Finite-size gap criteria for a 5-state chain with a matrix-product ground state

On an infinite chain with the states |0⟩, |1⟩, |2⟩, |3⟩, |4⟩, Ω has amplitudes ⋯A(s₁)A(s₂)⋯, where
A(0) = [[0,0,1], [−2,0,0], [0,0,0]]
A(1) = [[2,0,0], [0,0,0], [0,0,1]]
A(2) = [[0,0,0], [0,0,1], [−2,0,0]]
A(3) = [[0,0,2], [2,0,0], [0,−2,0]]
A(4) = [[0,2,0], [0,0,0], [2,0,0]]
In H = Σhᵢ, each h projects 2 adjacent sites on the kernel of their density matrix in Ω. Bound the bulk gap Δ.

All bounds are rounded outwards (lower ones down, upper ones up). The percentage width comes from the printed bounds, as does the percentage after “at least”, which is rounded down.

The entries of A(s₁)A(s₂) give the 2-site states that occur in Ω:
(1,1): −2|02⟩ + 2|04⟩ + 4|11⟩ − 4|32⟩ + 4|34⟩ − 4|40⟩ + 4|43⟩
(1,2): −2|03⟩ + 4|14⟩ − 4|33⟩
(1,3): |01⟩ + 2|10⟩ + 4|13⟩ + 2|31⟩ + 2|42⟩
(2,1): −4|01⟩ − 2|22⟩ + 2|24⟩ + 4|31⟩
(2,2): −4|04⟩ − 2|23⟩ + 4|34⟩
(2,3): −2|00⟩ − 4|03⟩ + |21⟩ + 2|30⟩ + 4|33⟩
(3,1): −2|12⟩ + 2|14⟩ − 4|21⟩ + 4|30⟩ − 4|33⟩ + 4|41⟩
(3,2): −2|13⟩ − 4|24⟩ + 4|44⟩
(3,3): |11⟩ − 2|20⟩ − 4|23⟩ − 2|32⟩ + 2|40⟩ + 4|43⟩
They span 9 of 25 dimensions. Products of length 2 span all 3×3 matrices and 3 sites have exactly 9 zero-energy states. So on any longer stretch those differ only by their end indices, and Ω is the infinite chain's only one. The range of h is the orthogonal complement, spanned by these vectors:
|00⟩ + |30⟩ − |41⟩; 2|12⟩ + |41⟩; |00⟩ − |12⟩ + |14⟩ − |30⟩ + |33⟩ + |41⟩; |12⟩ + |14⟩ − 2|21⟩ − |30⟩ + |33⟩; |00⟩ − 2|03⟩ − 2|14⟩ − |30⟩ − |33⟩ + |41⟩
|10⟩ − |42⟩; |22⟩ + |24⟩ + |44⟩; |10⟩ − |22⟩ + |24⟩ − |31⟩ + |44⟩; 2|01⟩ − |10⟩ − |22⟩ + |24⟩ + |31⟩ − |42⟩ + |44⟩; 2|01⟩ + |10⟩ − 2|13⟩ − |22⟩ + |24⟩ + |31⟩ + |42⟩
|20⟩ + |32⟩ + |43⟩; |02⟩ + |04⟩ − |20⟩ + |32⟩ + |34⟩; |02⟩ + |04⟩ + |20⟩ + |34⟩ + |40⟩; |02⟩ − |04⟩ − |32⟩ − |34⟩ − |40⟩; 2|11⟩ + |40⟩ − |43⟩; |02⟩ − |04⟩ + 2|23⟩ − |32⟩ + |40⟩ + |43⟩

H² is H plus anticommutators, and only those of overlapping terms can be negative. Projectors obey {h₁,h₂} ≥ −c(h₁ + h₂), where c² is the largest eigenvalue x < 1 of h₁h₂. Its distinct blocks with such an x above 0:
On the 41 states connected to |000⟩ h₁ and h₂ have ranks 26 and 26; x = 0.657
On the 42 states connected to |001⟩ h₁ and h₂ have ranks 27 and 27; x = 0.646
On the 42 states connected to |002⟩ h₁ and h₂ have ranks 27 and 27; x = 0.624
So c ≤ 0.811: H² ≥ (1 − 2c)H has coefficient −0.622 and fails.

Finite-size criteria. Let εₘ be the least nonzero level of m consecutive terms. Here ε₃ ≥ 0.1345, so for weights wⱼ the translates of (Σwⱼhⱼ)² sum to at least ε₃(Σwⱼ)²H/3, by Cauchy–Schwarz. That sum counts the products of terms n apart with weight qₙ = Σwⱼwⱼ₊ₙ. Compared with q₁H², it lacks only products of commuting terms, which are ≥ 0, and h² = h bounds its excess.
Knabe's flat weights: w = (1, 1, 1), q = (3, 2, 1), so 2H² + H ≥ (3²/3)·0.1345H, which is empty unless ε₃ > 1/3.
Gosset and Mozgunov's j(m + 1 − j): w = (3, 4, 3), q = (34, 24, 9), so 24H² + 10H ≥ (10²/3)·0.1345H, which is empty unless ε₃ > 3/10.

The transfer map E(X) = ΣA(s)XA(s)ᵀ is [[4,4,5], [8,0,1], [8,4,1]] on X₁₁,X₂₂,X₃₃ and [[0,0,2], [−4,0,−2], [4,−4,2]] on X₁₂,X₂₃,X₃₁ (likewise transposed). From (x + 4)(x + 3)(x − 12)(x³ − 2x² − 16x − 32)² = 0 its top eigenvalue is λ = 12, with left eigenvector L = diag(2, 1, 1) and right R = diag(4, 3, 4). The next in modulus is 5.75, so the correlation length is 1.36.

One site has density matrix [[6,0,0,0,0], [0,9,0,0,0], [0,0,5,0,−4], [0,0,0,15,0], [0,0,−4,0,10]]/45. A single mode Σₓe^(ikx)(Oₓ − ⟨O⟩)Ω is orthogonal to Ω, so Δ is at most its energy f/S, where f and S are the Fourier sums over all x of ⟨O₀†HOₓ⟩ and of the connected Cₓ = ⟨O₀†Oₓ⟩. The 9 best distinct bounds from the |s⟩⟨t| (all of these have ⟨O⟩ = 0), with k the best multiple of π/2 or π/3 for each O:
O | C₀, C₁, C₂ | f | k | S | Δ ≤
|1⟩⟨2| | 1/9, 2/135, 1/270 | 0.142 + 0.0154 cos k | 0 | 134/855 | 1.01
|1⟩⟨3| | 1/3, 4/135, 5/162 | 0.414 − 0.000899 cos k | 0 | 23/45 | 0.809
|3⟩⟨0| | 2/15, −2/135, 2/405 | 0.107 + 0.0143 cos k | π | 8/45 | 0.522
|3⟩⟨1| | 1/5, 4/135, 5/162 | 0.1370 − 0.01456 cos k | 0 | 17/45 | 0.325
|3⟩⟨2| | 1/9, 2/135, 1/135 | 0.0911 − 0.000363 cos k | 0 | 49/285 | 0.528
|3⟩⟨4| | 2/9, 8/135, 1/90 | 0.184 + 0.0347 cos k | 0 | 113/285 | 0.552
|4⟩⟨0| | 2/15, −4/135, 0 | 0.1342 − 0.03940 cos k | π | 254/1305 | 0.892
|4⟩⟨1| | 1/5, 2/135, 1/81 | 0.1728 + 0.01375 cos k | 0 | 77/285 | 0.691
|4⟩⟨3| | 1/3, 8/135, 1/90 | 0.3426 + 0.05096 cos k | 0 | 434/855 | 0.776
Optimizing a plane wave of one tensor B that replaces the A's on 1, 2, 3 sites (36, 180, 900 parameters, 5 s) gives Δ ≤ 0.0975, 0.0895, 0.0889 at k = 0.

The lower bounds from each length follow, but no length makes a finite-size criterion positive. A semidefinite program also finds a γ for which H² − γH splits into positive m-term pieces and positive distant products, so Δ ≥ γ.
m | largest matrix | εₘ ≥ | unknowns in the program | γ | seconds
2 | 42 | 0.1892 | 51 | fails (≈ −0.29) | 0.04
3 | 209 | 0.1345 | 2301 | 0.0743 | 6

So 0.0743 ≤ Δ ≤ 0.0889, a width of 16% of the upper bound. The level ε₃ exceeds Δ by at least 51%.